Replacing the long-range repulsion in a 12-dot piece of the triangular lattice by a short-range lower bound

The dots, with one orbital each, lie on a triangular grid:

 1   2
   3   4   5
         6   7   8   9
          10  11  12

The 20 nearest-neighbour bonds are 1–2–…–9, 10–11–12, 1–3, 2–4, 4–6, 5–7, 6–10, 7–10, 7–11, 8–11, 8–12 and 9–12. The Hamiltonian is H = −t Σ hᵢⱼ + U Σ nᵢ↑nᵢ↓ + Σ Vᵢⱼnᵢnⱼ, where hᵢⱼ = Σσ (c†ᵢσ cⱼσ + h.c.) hops along a bond. Here t = 1 and U = 8, so energies are in units of t. The last sum has each pair of dots once. At r spacings apart, Vᵢⱼ is 1.6/r rounded to 0.01.

E₀ is the lowest energy of this finite extended Hubbard model with three electrons. How much of the repulsion can a short-range model keep, while staying below it as an operator?

Bounds are rounded outwards (lower ones down, upper ones up), and the uniform repulsion W is rounded down. Errors come from the printed numbers.

Up to one-body terms the repulsion is ½Σᵢⱼ Vᵢⱼnᵢnⱼ, with Vᵢᵢ = U. Some of its rows are:
dot 1: 8.00, 1.60, 1.60, 0.92, 0.60, 0.60, 0.46, 0.37, 0.30, 0.44, 0.37, 0.31
dot 2: 1.60, 8.00, 1.60, 1.60, 0.92, 0.80, 0.60, 0.46, 0.37, 0.53, 0.44, 0.37
dot 3: 1.60, 1.60, 8.00, 1.60, 0.80, 0.92, 0.60, 0.44, 0.35, 0.60, 0.46, 0.37
dot 4: 0.92, 1.60, 1.60, 8.00, 1.60, 1.60, 0.92, 0.60, 0.44, 0.80, 0.60, 0.46
dot 5: 0.60, 0.92, 0.80, 1.60, 8.00, 1.60, 1.60, 0.92, 0.60, 0.92, 0.80, 0.60
dot 6: 0.60, 0.80, 0.92, 1.60, 1.60, 8.00, 1.60, 0.80, 0.53, 1.60, 0.92, 0.60

Put xᵢ = nᵢ − ρᵢ, with ρ = (0.23, 0.3, 0.29, 0.21, 0.16, 0.23, 0.34, 0.31, 0.16, 0.21, 0.3, 0.26) rounded from the density of H's numerical ground state, so that Σxᵢ = 0; all eigenvalues below are on such neutral vectors. If V − W is positive semidefinite on them, dropping ½x·(V − W)x can only lower the energy. This is Onsager's argument, and it leaves the repulsion W and a one-body potential. The simpler model's ground state, tried in the full H, also gives an upper bound. A uniform on-site W can be as large as V's least eigenvalue, 5.765, whose charge pattern is (0.19, −0.22, −0.20, 0.53, −0.26, −0.38, 0.46, −0.15, −0.01, 0.14, −0.29, 0.20). With W = 5.76, the dropped term's mean in H's numerical ground state is spread over V's eigenvectors as follows.

eigenvalue v | ⟨x²⟩ along it | ½(v − 5.76)⟨x²⟩
5.765 | 0.2507 | 0.001
5.870 | 0.2476 | 0.014
5.990 | 0.2631 | 0.030
6.136 | 0.2184 | 0.041
6.386 | 0.2639 | 0.083
6.432 | 0.2542 | 0.085
6.709 | 0.2088 | 0.099
6.858 | 0.2293 | 0.126
7.596 | 0.1809 | 0.166
9.017 | 0.1183 | 0.193
11.098 | 0.0473 | 0.126

A small semidefinite program then chooses, for each of three ranges, a W that is positive semidefinite on neutral vectors and makes that mean nearly least, and V − W ⪰ 0 is checked exactly after rounding. The longest-ranged W is not shown. The table has each entry where some W isn't 0.

dot or pair | V | W on-site | W up to one bond
1 | 8.00 | 5.97 | 7.29
2 | 8.00 | 6.29 | 6.88
3 | 8.00 | 6.31 | 6.68
4 | 8.00 | 5.19 | 6.54
5 | 8.00 | 6.04 | 6.51
6 | 8.00 | 5.86 | 6.82
7 | 8.00 | 5.66 | 6.60
8 | 8.00 | 5.97 | 6.95
9 | 8.00 | 5.97 | 7.31
10 | 8.00 | 5.81 | 6.97
11 | 8.00 | 5.63 | 6.59
12 | 8.00 | 6.10 | 7.15
1–2 | 1.60 | 0 | 0.77
1–3 | 1.60 | 0 | 0.65
2–3 | 1.60 | 0 | 0.47
2–4 | 1.60 | 0 | 0.42
3–4 | 1.60 | 0 | 0.34
4–5 | 1.60 | 0 | 0.45
4–6 | 1.60 | 0 | 0.48
5–6 | 1.60 | 0 | 0.55
5–7 | 1.60 | 0 | 0.44
6–7 | 1.60 | 0 | 0.49
6–10 | 1.60 | 0 | 0.67
7–8 | 1.60 | 0 | 0.49
7–10 | 1.60 | 0 | 0.46
7–11 | 1.60 | 0 | 0.36
8–9 | 1.60 | 0 | 0.81
8–11 | 1.60 | 0 | 0.47
8–12 | 1.60 | 0 | 0.74
9–12 | 1.60 | 0 | 0.93
10–11 | 1.60 | 0 | 0.57
11–12 | 1.60 | 0 | 0.56

Each interacting model's energy is certified by Cholesky factorization in every spin sector, in about 0.06 s. The best determinant found gives −6.639, which is 0.346 above the last row's upper bound. Errors are measured from that bound, as shares of this correlation energy.

W | largest eigenvalue of V − W | dropped term's mean in H's state | Σ⟨nᵢ↑nᵢ↓⟩ in the simpler model | E₀ ≥ | E₀ ≤ | lower bound's error
none (Hartree) | 11.10 | 7.537 | 0.16 | −15.021 | −6.049 | 2323%
uniform on-site | 5.34 | 0.964 | 0.05 | −8.003 | −6.919 | 294%
on-site | 5.16 | 0.804 | 0.05 | −7.854 | −6.907 | 251%
up to one bond | 2.64 | 0.206 | 0.04 | −7.201 | −6.976 | 62%
up to two bonds | 0.48 | 0.067 | 0.04 | −7.053 | −6.985 | 20%
all of V | 0.00 | 0.000 | 0.04 | −6.986 | −6.985 | –

Cutting V off in the fluctuations x, while keeping the one-body potential, isn't safe. Taking U alone or U and the bonds' Vᵢⱼ as W leaves least eigenvalues of −2.24 and −2.55 in V − W, and gives energies of about −5.424 and −6.792, both above E₀.